Electrons at fillings 2/11, 3/10 and 3/7 of the n = 3 Landau level, with Yukawa repulsion

Spin-polarized electrons on the infinite plane are confined to the n = 3 Landau level, with ν particles per flux quantum. Lengths are in magnetic lengths ℓ, and energies in e²/ℓ. The pair potential is v(r) = exp(−0.3r)/r, with transform v̂(k) = 2π/√(k² + 0.09). The level's form factor is F = 1 − (3/2)x + (3/8)x² − (1/48)x³, with x = k². We bound ε, the least interaction energy per particle less the uniform mean field, in this projected model.

Bounds are rounded outwards: lower ones and their terms down, and upper ones (the trial states' energies) up. Gaps and percentages come from the printed numbers.

The guiding centres Rⱼ have a structure factor s = ⟨|Σⱼ exp(ik·Rⱼ)|²⟩/N ≥ 0, averaged over angles and without the mean density's peak. Write x = k² and [f] = ∫s f exp(−x/2) dx. A particle has on average aₘ = 2ν − 2(−1)ᵐ + [Lₘ] ≥ 0 partners of relative angular momentum m, with Laguerre's Lₘ(x). The statistics make aₘ = 0 for even m. With U = (1 − (3/2)x + (3/8)x² − (1/48)x³)² v̂/(4π), ε = ε₀ + [U]/2, where ε₀ = −½∫U exp(−x/2) dx = −0.26225, rounded down. Since s ≥ 0, any W ≤ U has [W] ≤ [U]. A certificate is a W whose moment the constraints bound from below. Interval arithmetic proves each inequality for all x > 0.

Those are the pair constraints. For three-fermion operators O, ⟨O†O + OO†⟩ ≥ 0 gives matrix conditions on the same unknowns. T2 is for a pair with odd m and a hole with angular momentum j about it, up to some m + j. Its diagonal is aₘ/4 + [ψ] ≥ 1, where ψ = 2(i!/(i + l)!) xˡ Lᵢ⁽ˡ⁾(x)² exp(−x/2), i = min(m, j) and l = |m − j|. T1 is for three particles, up to some total angular momentum, and starts with 3a₁ + a₃ ≥ 16 − 16/(3ν).

ν = 2/11.
W = 0.0681L₀ + 0.0296L₂ + 0.0078L₃ + 0.033L₄ + 0.0177L₅ + 0.0485L₆ + 0.0103L₇ = 0.215 − 0.6662x + 1.3718x²/2 − 1.6473x³/6 + 1.2095x⁴/24 − 0.525x⁵/120 + 0.1206x⁶/720 − 0.0103x⁷/5040 ≤ U

x | 0.5 | 0.9 | 2 | 4 | 7 | 9.8 | 15
U | 0.0758 | 0.0019 | 0.1537 | 0.0275 | 0.5615 | 1.165 | 7.120
W | 0.0221 | 0.0014 | 0.1066 | 0.0273 | 0.4830 | 1.163 | 5.719

So [W] = 0.2868 − 0.43ν + 0.0078a₃ + 0.0177a₅ + 0.0103a₇, and ε ≥ −0.26225 + 0.10430 = −0.15795.

ν = 3/10. Use T2 for m = 3 and j = 0, with ψ = (1/3)x³ exp(−x/2). The optimum with pair constraints alone violates it, with a₃/4 + [ψ] = 0.851.
W = 0.0505L₀ + 0.0279L₂ + 0.00095L₃ + 0.025L₄ + 0.0095L₅ + 0.0431L₆ + 0.0073L₇ + 0.0038ψ = 0.16425 − 0.51585x + 1.07555x²/2 − 1.31345x³/6 + 0.9745x⁴/24 − 0.4214x⁵/120 + 0.0942x⁶/720 − 0.0073x⁷/5040 + 0.0038ψ ≤ U

x | 0.5 | 0.9 | 2 | 4.7 | 7 | 10.6 | 15
U | 0.0758 | 0.0019 | 0.1537 | 0.0011 | 0.5615 | 0.8972 | 7.120
W | 0.0160 | 0.0012 | 0.0816 | 0.0006 | 0.5014 | 0.8937 | 6.325

So [W] = 0.2613 − 0.3285ν + 0.0095a₅ + 0.0073a₇ + 0.0038(a₃/4 + [ψ] − 1), and ε ≥ −0.26225 + 0.08137 = −0.18088.

ν = 3/7. Use T2 for m = 5 and j = 4, with ψ = (2/5)x(5 − 10x + 5x² − (5/6)x³ + (1/24)x⁴)² exp(−x/2). The optimum with pair constraints alone violates it, with a₅/4 + [ψ] = 0.574.
W = 0.0447L₀ + 0.0275L₂ + 0.0213L₄ + 0.007225L₅ + 0.0403L₆ + 0.0049L₇ + 0.0073ψ = 0.145925 − 0.452425x + 0.93495x²/2 − 1.13495x³/6 + 0.833425x⁴/24 − 0.351925x⁵/120 + 0.0746x⁶/720 − 0.0049x⁷/5040 + 0.0073ψ ≤ U

x | 0.5 | 0.8 | 2 | 4.6 | 7 | 10.2 | 15
U | 0.0758 | 0.0005 | 0.1537 | 0.00001 | 0.5615 | 1.059 | 7.120
W | 0.0165 | −0.0003 | 0.0681 | −0.0006 | 0.5009 | 1.056 | 7.052

So [W] = 0.25065 − 0.29185ν + 0.0054a₅ + 0.0049a₇ + 0.0073(a₅/4 + [ψ] − 1), and ε ≥ −0.26225 + 0.06278 = −0.19947.

Upper bounds come from Hartree–Fock states. Uniform occupation gives νε₀, and each density wave adds its direct energy less its exchange. Laughlin's 1/p state has aₘ = 0 for m < p, so its energy is at most the largest that the constraints then allow. One crystal that converged poorly is left out.

State | ν = 2/11 | ν = 3/10 | ν = 3/7
uniform occupation | −0.0476 | −0.0786 | −0.1123
stripes | −0.1174 (period 6.9) | −0.1486 (period 7) | −0.1739 (period 7.2)
triangular Wigner crystal | −0.1178 | −0.1223 | −0.1552
triangular crystal of 2-particle bubbles | −0.1302 | −0.1472 | −0.1535
triangular crystal of 3-particle bubbles | −0.0998 | −0.1564 | −0.1694
Laughlin fluid | 0.0461 (1/5 with quasiholes) | 0.0043 (1/3 with quasiholes) | –
triangular crystal of 4-particle bubbles | – | −0.1432 | −0.1740
triangular crystal of 5-particle bubbles | – | −0.1190 | −0.1693
domains of Laughlin's 1/3 and 2/3 | – | – | −0.0099

Optimized lower bounds follow, first from the pair constraints up to a given m, and last with one group of them left out.

Constraints | ν = 2/11 | ν = 3/10 | ν = 3/7 | Time
s ≥ 0 alone | −0.2623 | −0.2623 | −0.2623 | –
m ≤ 1 | −0.2623 | −0.2623 | −0.2623 | 0.05 s
m ≤ 3 | −0.2623 | −0.2623 | −0.2623 | 0.06 s
m ≤ 5 | −0.2623 | −0.2623 | −0.2623 | 0.05 s
m ≤ 7 | −0.1579 | −0.1810 | −0.2004 | 0.07 s
m ≤ 11 | −0.1466 | −0.1778 | −0.2000 | 0.1 s
m ≤ 15 | −0.1465 | −0.1776 | −0.2000 | 0.1 s
m ≤ 19 | −0.1464 | −0.1776 | −0.2000 | 1.1 s
pairs and T1 to 15 | −0.1464 | −0.1776 | −0.1917 | 1 s
pairs and T2 to 4 | −0.1464 | −0.1770 | −0.2000 | 1 s
pairs and T2 to 10 | −0.1463 | −0.1725 | −0.1907 | 0.4 s
pairs and T1 to 15 and T2 to 16 | −0.1457 | −0.1716 | −0.1886 | 1.6 s
m ≤ 19 without the statistics' zeros | −0.1465 | −0.1777 | −0.2000 | –
m ≤ 19 without aₘ ≥ 0 | −0.1769 | −0.1892 | −0.2027 | –

With gaps relative to the best trial state's gain over uniform occupation:
At ν = 2/11, −0.1457 ≤ ε ≤ −0.1302 (19%); T1 and T2 close 4.3% of the gap that pairs leave.
At ν = 3/10, −0.1716 ≤ ε ≤ −0.1564 (20%); T1 and T2 close 28% of the gap that pairs leave.
At ν = 3/7, −0.1886 ≤ ε ≤ −0.1740 (24%); T1 and T2 close 44% of the gap that pairs leave.

The first amplitudes at the relaxations' optima are uncertified, and 0 means under 0.0005.

m | 1 | 3 | 5 | 7
pseudopotential Vₘ | 0.145 | 0.122 | 0.109 | 0.0814
ν = 2/11: aₘ with pair constraints | 0.49 | 0 | 0 | 0
with T1 and T2 | 0.47 | 0 | 0 | 0
in the best trial state | 1.00 | 0.001 | 0.01 | 0.09
ν = 3/10: aₘ with pair constraints | 1.73 | 0 | 0 | 0
with T1 and T2 | 1.44 | 0.36 | 0 | 0
in the best trial state | 1.50 | 0.54 | 0.23 | 0.62
ν = 3/7: aₘ with pair constraints | 2.00 | 1.31 | 0 | 0
with T1 and T2 | 1.84 | 1.14 | 0.77 | 0.45
in the best trial state | 1.84 | 1.15 | 1.10 | 1.25